Three electrons in a box, in one dimension

Three electrons (ħ = m = 1) move in the continuum between hard walls at x = ±5. They have the softened Coulomb repulsion w(r) = 1/√(r² + 1). E is the lowest doublet, and E′ the lowest quartet.

Bounds, including those on w, one-electron levels and Onsager's cost, are rounded outwards (lower ones down, upper ones up). Gaps and the percentage recovered come from the printed numbers.

The lowest one-electron levels are:
orbital | free wavenumber | energy | certified at least
1 | (1/10)π | 0.049 | 0.049
2 | (1/5)π | 0.197 | 0.197
3 | (3/10)π | 0.444 | 0.444
4 | (2/5)π | 0.790 | 0.789
5 | (1/2)π | 1.234 | 1.233
Dropping w gives E ≥ 2 × 0.049 + 0.197 = 0.295, and w ≥ w(10) ≥ 0.099 for each of three pairs raises that to 0.592.

Onsager: w is positive definite, so the three electrons with countercharges 0.9, 0.9 and 0.9 at −3, 0 and 3 have energy ≥ 0, self-terms included. In place of their repulsion, v gains 0.9w(|x + 3|) + 0.9w(|x|) + 0.9w(|x − 3|), at a cost of ½(3 + 0.9² + 0.9² + 0.9²)w(0) + 1.62w(3) + 0.81w(6) ≤ 3.361. The new levels give E ≥ 2 × 1.323 + 1.418 − 3.361 = 0.703, recovering 36% of w's effect (about 1.13).

A preliminary trial state gives E ≤ 1.43. Bazley's inequality w ≥ P[P(w + c)⁻¹P]⁻¹P − c holds for any projection P and shift c > 0. If P keeps the orbital products with energy under the cutoff 1.43 + 3c, all others stay at or above 1.43, and a finite matrix gives the bound. Projected singly, the pairs in the orbitals (1,1,2), even or odd under exchange, would trade means for harmonic means:
pair | number | ⟨w⟩ | 1/⟨1/(w + 0.1)⟩ − 0.1
(1,1) even | 1 | 0.541 | 0.438
(1,2) odd | 1.5 | 0.454 − 0.162 ≈ 0.292 | 0.261
(1,2) even | 0.5 | 0.454 + 0.162 ≈ 0.616 | 0.526
First order is about 0.295 + 0.541 + 1.5 × 0.292 + 0.5 × 0.616 ≈ 1.582. The cutoff 1.73 keeps 24 doublets and gives 1.420. The best trial state's main configurations in the first eight orbitals have these uncertified weights.
orbitals | energy | in that matrix's lowest state | in the best trial state
(1,1,2) | 2 × 0.049 + 0.197 = 0.295 | 0.7843 | 0.7713
(1,2,3) | 0.049 + 0.197 + 0.444 = 0.690 | 0.1490 | 0.1517
(1,1,4) | 2 × 0.049 + 0.789 = 0.887 | 0.0365 | 0.0369
(2,3,3) | 0.197 + 2 × 0.444 = 1.085 | 0.0167 | 0.0202
(1,3,4) | 0.049 + 0.444 + 0.789 = 1.282 | 0.0070 | 0.0080
(1,2,5) | 0.049 + 0.197 + 1.233 = 1.479 | 0.0039 | 0.0048
(3,3,4) | 2 × 0.444 + 0.789 = 1.677 | 0.0019 | 0.0024
all others | – | 0.0007 | 0.0047

Rayleigh–Ritz gives upper bounds, and gaps are relative to w's effect, 1.13.
c | cutoff | states | lower | upper | gap | time
0.1 | 1.73 | 24 | 1.420 | 1.434 | 1.2% | 40 ms
0.5 | 2.93 | 58 | 1.4256 | 1.4270 | 0.12% | 50 ms
1.5 | 5.93 | 183 | 1.426516 | 1.426612 | 0.0085% | 60 ms
3 | 10.43 | 458 | 1.4265771 | 1.4265862 | 0.00081% | 0.12 s
At the fixed cutoff 5.93, c = 0.075 gives 1.426293, c = 0.75 gives 1.426462, c = 1.5 gives 1.426516 and c = 1.65 gives only the omitted states' 5.93 − 3 × 1.65 = 0.98. Altogether 1.4265771 ≤ E ≤ 1.4265862.

The same method encloses the other state.
state | bound without w | main orbitals and weight | lower | upper | minus E
lowest quartet | 0.690 | (1,2,3), 94% | 1.5933851 | 1.5933865 | [0.1667989, 0.1668094]

Other repulsions give:
w | E | E′ − E
0.1/√(r² + 1) | [0.42283, 0.42284] | [0.36241, 0.36243]
0.25/√(r² + 1) | [0.60613, 0.60614] | [0.31873, 0.31875]
0.5/√(r² + 1) | [0.89561, 0.89562] | [0.25718, 0.25720]
1.5/√(r² + 1) | [1.90945, 1.90947] | [0.10791, 0.10794]